Lower bounds from smaller clusters, for α α p̄ π⁻ μ⁻

Five point charges move in continuous three-dimensional space, with H = Σ pᵢ²/2mᵢ + Σᵢ<ⱼ qᵢqⱼ/rᵢⱼ and ħ = 1. Particles 1 to 5 are α, α, p̄, π⁻, μ⁻, with charges +2, +2, −1, −1, −1 and masses 35.28, 35.28, 8.88, 1.321, 1 in muon masses, so that energies are in muonic hartree. Only Coulomb forces act, and nothing decays. E is the bottom of the spectrum, at zero total momentum, with identical particles symmetric in space. Labels such as 13 name groups of particles. Bound E by splitting H.

Bounds are rounded outwards (lower ones down, upper ones up). Gaps, and percentages of them, come from the printed numbers.

If H is split into pieces, E is at least the sum of their ground energies. An attraction −g/r with kinetic energy νk²/2, where the momentum k is conjugate to the separation, has the ground energy −g²/(2ν). An isolated pair has ν = 1/mᵢ + 1/mⱼ:
attracting pairs | g | ν | energy alone
13, 23 | 2 | 1/35.28 + 1/8.88 | −14.19
14, 24 | 2 | 1/35.28 + 1/1.321 | −2.547
15, 25 | 2 | 1/35.28 + 1 | −1.945

Drop the repulsions (12, 34, 35, 45) and divide each particle's kinetic energy equally among its attractions. Rounded down, the pairs get ν₁₃ = ν₂₃ = 0.06575; ν₁₄ = ν₂₄ = 0.3879; ν₁₅ = ν₂₅ = 0.5094, so E ≥ −½[2 × 4/0.06575 + 2 × 4/0.3879 + 2 × 4/0.5094] ≥ −79.001. Better, particle 1 gives all to 13; 2 gives all to 23; 3 gives 0.5 to 13 and 0.5 to 23; 4 gives 0.5 to 14 and 0.5 to 24; 5 gives 0.5 to 15 and 0.5 to 25. Then ν₁₃ = ν₂₃ = 0.08465; ν₁₄ = ν₂₄ = 0.3785; ν₁₅ = ν₂₅ = 0.5, and E ≥ −½[2 × 4/0.08465 + 2 × 4/0.3785 + 2 × 4/0.5] ≥ −65.822.

At zero total momentum p₁ can be eliminated, and any combination Σcₙpₙ with cⱼ − cᵢ = 1 (and c₁ = 0) is conjugate to the separation of i and j. A semidefinite program picks
k₁₃ = 0.495p₂ + p₃ + 0.309p₄ + 0.313p₅, ν₁₃ = 0.1118
k₁₄ = 0.039p₂ + 0.024p₃ + p₄ + 0.029p₅, ν₁₄ = 0.4
k₁₅ = 0.023p₂ + 0.015p₃ + 0.017p₄ + p₅, ν₁₅ = 0.518
k₂₃ = −0.495p₂ + 0.505p₃ − 0.186p₄ − 0.182p₅, ν₂₃ = 0.1118
k₂₄ = −0.039p₂ − 0.015p₃ + 0.961p₄ − 0.01p₅, ν₂₄ = 0.4
k₂₅ = −0.023p₂ − 0.009p₃ − 0.006p₄ + 0.977p₅, ν₂₅ = 0.518
To three decimals, Σνk² is 0.057p₂² + 0.141p₃² + 0.784p₄² + 1.027p₅² + 0.057p₂·p₃ + 0.057p₂·p₄ + 0.057p₂·p₅ + 0.056p₃·p₄ + 0.057p₃·p₅ + 0.056p₄·p₅, and twice the kinetic energy is 0.057p₂² + 0.141p₃² + 0.785p₄² + 1.028p₅² + 0.057p₂·p₃ + 0.057p₂·p₄ + 0.057p₂·p₅ + 0.057p₃·p₄ + 0.057p₃·p₅ + 0.057p₄·p₅. Unrounded, the latter minus the former is positive semidefinite. So E ≥ −½[2 × 4/0.1118 + 2 × 4/0.4 + 2 × 4/0.518] ≥ −53.501.

A triple can also keep part of a repulsion. Each takes a positive part of the kinetic form, which fixes its three ν (rounded here, with their shares of the isolated values; the rest of each is spent in triples that lack that pair). Its energy is at least inf (hφ)/φ for its Hamiltonian h and any φ > 0 (Barta). Here log φ is a polynomial of 255 terms in compactified distances, and Bernstein expansions verify the infimum. With optimized shares:
134 (and likewise 234): potential −0.16/r₁₃ − 0.52/r₁₄ + 0.5/r₃₄, with ν₁₃ = 0.01208 (8.6%), ν₁₄ = 0.12685 (16%), ν₃₄ = 0.06065 (7.0%). Its pair 14 alone would have −1.066, and the triple is above −1.0966.
135 (and likewise 235): potential −0.14/r₁₃ − 0.56/r₁₅ + 0.5/r₃₅, with ν₁₃ = 0.01064 (7.5%), ν₁₅ = 0.16513 (16%), ν₃₅ = 0.09195 (8.3%). Its pair 15 alone would have −0.9496, and the triple is above −1.0039.
145 (and likewise 245): potential −0.42/r₁₄ − 0.48/r₁₅ + 0.5/r₄₅, with ν₁₄ = 0.1101 (14%), ν₁₅ = 0.1437 (14%), ν₄₅ = 0.1813 (10%). Its pair 15 alone would have −0.8017, and the triple is above −0.8066.
123: potential −1.7/r₁₃ − 1.7/r₂₃ + 2/r₁₂, with ν₁₃ = 0.1178 (84%), ν₂₃ = 0.1178 (84%), ν₁₂ = 0.0077 (14%). Its pair 13 alone would have −12.27, and the triple is above −12.3740.
124: potential −1.06/r₁₄ − 1.06/r₂₄ + 1.2/r₁₂, with ν₁₄ = 0.3859 (49%), ν₂₄ = 0.3859 (49%), ν₁₂ < 0.0001. Its pair 14 alone would have −1.456, and the triple is above −1.5808.
125: potential −0.96/r₁₅ − 0.96/r₂₅ + 0.8/r₁₂, with ν₁₅ = 0.4884 (47%), ν₂₅ = 0.4884 (47%), ν₁₂ < 0.0001. Its pair 15 alone would have −0.9435, and the triple is above −1.3201.
So E ≥ −2 × 1.0966 − 2 × 1.0039 − 2 × 0.8066 − 12.3740 − 1.5808 − 1.3201 ≥ −21.090.

From above, 300 correlated Gaussians give E ≤ −17.512, in ball arithmetic. Relative to that energy:
pieces | E ≥ | gap | seconds
pairs, equal shares | −79.001 | 351% | –
pairs, tuned shares | −65.822 | 276% | –
pairs, mixed momenta | −53.501 | 206% | 0.04
triples | −21.090 | 20% | 150
Thus −21.090 ≤ E ≤ −17.512, from the row for triples. Triples close 90% of the gap that pairs leave.

The rest is uncertified. The triples' own trial energies add up to −20.751, so up to about 9.5% of their gap comes from bounding them, and the rest from the splitting. In the Gaussian state the repulsion is 2.28 (12), 0.619 (34), 0.707 (35) and 0.986 (45), or 13% of the pairs' gap of 35.989. Each triple's mean in that state exceeds its bound. The last column is the loss, relative to |E|, of the best splitting without that triple and its copies.
triple | mean | excess, over all copies | loss without it
134 (×2) | −0.7626 | 0.6680 | 3.7%
135 (×2) | −0.5850 | 0.8378 | 3.3%
145 (×2) | −0.1721 | 1.2690 | 2.8%
123 | −12.0763 | 0.2977 | 99%
124 | −1.3633 | 0.2175 | 13%
125 | −1.0338 | 0.2863 | 7.8%

The relaxations' optimal ⟨1/r⟩, beside the Gaussian state's:
pairs | coupling | pairs' optimum | triples' optimum | Gaussians
12 | +4 | dropped | 1.1 | 0.570
13, 23 | −2 | 17.9 | 7.8 | 7.38
14, 24 | −2 | 5.00 | 2.1 | 1.46
15, 25 | −2 | 3.86 | 1.8 | 1.07
34 | +1 | dropped | 0.43 | 0.619
35 | +1 | dropped | 0.43 | 0.707
45 | +1 | dropped | 0.31 | 0.986